Rydberg blockade on a 5×5 array, at detuning Δ = 2

25 atoms sit on a square grid of spacing 1:
  1  2  3  4  5
  6  7  8  9 10
 11 12 13 14 15
 16 17 18 19 20
 21 22 23 24 25
A radius of 1.2 blockades 40 pairs. No such pair may be doubly excited. In units of half the Rabi frequency, H = −Σ σˣᵢ − Δk on the allowed configurations, where k counts excited atoms and Δ = 2. Bound the lowest energy E₀.

Bounds, including those on Hψ/ψ, ⟨k⟩ and the cliques' levels, are rounded outwards (lower ones down, upper ones up) unless marked ≈. Widths come from the printed bounds.

Keeping the blockade only inside the cliques {1}, {2,3}, {4,5}, {6,11}, {7,12}, {8,13}, {9,14}, {10,15}, {16,21}, {17,22}, {18,23}, {19,20}, {24,25} enlarges the space, which can only lower the energy. Each clique is then a superatom whose drive grows as √size, with lowest level −(2 + √(4 + 4×2))/2 > −2.733 and −(2 + √(4 + 4×1))/2 > −2.415, so E₀ ≥ −12×2.733 − 2.415 = −35.211.

Off-diagonal elements are ≤ 0, so E₀ ≥ min Hψ/ψ for any ψ > 0 (Barta). The N(k) configurations with k excitations leave at most F(k) atoms free to be excited. Take ψ = 1.4ᵏ. Then Hψ/ψ (last column) is lowest for an excited set that leaves the most free:
k | N | F | −k/1.4 − 2k − 1.4F ≥
0 | 1 | 25 | −35
1 | 25 | 22 | −33.52
2 | 260 | 19 | −32.03
3 | 1474 | 17 | −31.95
4 | 5024 | 15 | −31.86
5 | 10,741 | 13 | −31.78
6 | 14,650 | 11 | −31.69
7 | 12,798 | 9 | −31.6
8 | 7157 | 7 | −31.52
9 | 2578 | 6 | −32.83
10 | 618 | 4 | −32.75
11 | 106 | 2 | −32.66
12 | 14 | 1 | −33.98
13 | 1 | 0 | −35.29
So this ψ gives E₀ ≥ −35.29. From above, ψ = 3.5ᵏ weights the rows by N×12.25ᵏ, mostly k = 9 (3.4%), k = 10 (10.1%), k = 11 (21.2%), k = 12 (34.3%) and k = 13 (30.0%). The unrounded weights give ⟨k⟩ ≥ 11.745, so E₀ ≤ −(2 + 2/3.5)⟨k⟩ ≤ −30.20.

Now let ψ be any function of k. Barta gives E₀ ≥ −32.69 if every ratio r(k) = ψ(k+1)/ψ(k) has F(k)r(k) ≤ 32.69 − 2k − k/r(k−1). Rounding each down:
  r(0) = 32.69/25 → 1.307
  r(1) = (32.69 − 2 − 1/1.307)/22 → 1.36
  r(2) = (32.69 − 4 − 2/1.36)/19 → 1.432
  r(3) = (32.69 − 6 − 3/1.432)/17 → 1.446
  r(4) = (32.69 − 8 − 4/1.446)/15 → 1.461
  r(5) = (32.69 − 10 − 5/1.461)/13 → 1.482
  r(6) = (32.69 − 12 − 6/1.482)/11 → 1.512
  r(7) = (32.69 − 14 − 7/1.512)/9 → 1.562
  r(8) = (32.69 − 16 − 8/1.562)/7 → 1.652
  r(9) = (32.69 − 18 − 9/1.652)/6 → 1.54
  r(10) = (32.69 − 20 − 10/1.54)/4 → 1.549
  r(11) = (32.69 − 22 − 11/1.549)/2 → 1.794
  r(12) = (32.69 − 24 − 12/1.794)/1 → 2.001
and finally 32.69 − 26 − 13/2.001 ≈ 0.19 ≥ 0. This is a tridiagonal eigenproblem with squared off-diagonals (k+1)F(k) = 25, 44, 57, 68, 75, 78, 77, 72, 63, 60, 44, 24, 13. Rayleigh's upper bound replaces F(k) by its mean (k+1)N(k+1)/N(k), giving 25, 2²×260/25 ≈ 41.6, 3²×1474/260 ≈ 51.0, 4²×5024/1474 ≈ 54.5, 5²×10741/5024 ≈ 53.4, 6²×14650/10741 ≈ 49.1, 7²×12798/14650 ≈ 42.8, 8²×7157/12798 ≈ 35.8, 9²×2578/7157 ≈ 29.2, 10²×618/2578 ≈ 24.0, 11²×106/618 ≈ 20.8, 12²×14/106 ≈ 19.0, 13²×1/14 ≈ 12.1.

Or each excited atom brings its own factor:
atoms | neighbours | factor | true occupation ≈
1, 5, 21, 25 | 1: {2,6} | 1.56 | 0.85
2, 4, 6, 10, 16, 20, 22, 24 | 2: {1,3,7} | 1.16 | 0.0001
3, 11, 15, 23 | 3: {2,4,8} | 1.56 | 0.85
7, 9, 17, 19 | 7: {2,6,8,12} | 1.56 | 0.85
8, 12, 14, 18 | 8: {3,7,9,13} | 1.16 | <0.0001
13 | 13: {8,12,14,18} | 1.56 | 0.85
Of the 55,447 configurations, none is worse than the first of these three:
  {2,4,6,8,10,12,14,16,18,20,22,24} excited, none free: −24 − 12/1.16 ≥ −34.345
  {1,3,5,7,9,11,13,15,17,19,21,23,25} excited, none free: −26 − 13/1.56 ≥ −34.334
  none excited, all free: −13×1.56 − 12×1.16 ≥ −34.200
So E₀ ≥ −34.345, against −35.29 with one factor.

Barta's and Rayleigh's bounds, each optimized separately, with parameters counted after symmetry and widths relative to the 5.39 that driving provably gains below −26:
  ψ(k), from the two tridiagonal eigenvalues (13 parameters): [−32.6815, −30.2483], 45%
  a factor per excited atom (6 parameters, 0.2 s): [−34.3088, −31.3898], 54%
  × a function of k (18 parameters, 0.7 s): [−32.2758, −31.3899], 16%
  × a factor per free atom (24 parameters, 2 s): [−31.4140, −31.3900], 0.45%
  × pair factors at distance 2 in the blockade graph (35 parameters, 3 s): [−31.3933, −31.3900], 0.061%
  eigenvector (all 55,447 configurations, 0.3 s): [−31.3901, −31.3900]

With 35 parameters, the ψ found by minimizing ⟨H⟩ has min Hψ/ψ ≈ −51.77, while Barta's best ψ has ⟨H⟩ ≈ −31.38919.

Elsewhere ψ(k) gives [−5.41, −5.17] at Δ = −4, [−16.31, −13.37] at Δ = 0 and [−260.65, −260.59] at Δ = 20. For large Δ the ends approach −13Δ − 13/Δ and −13Δ − 12.1/Δ.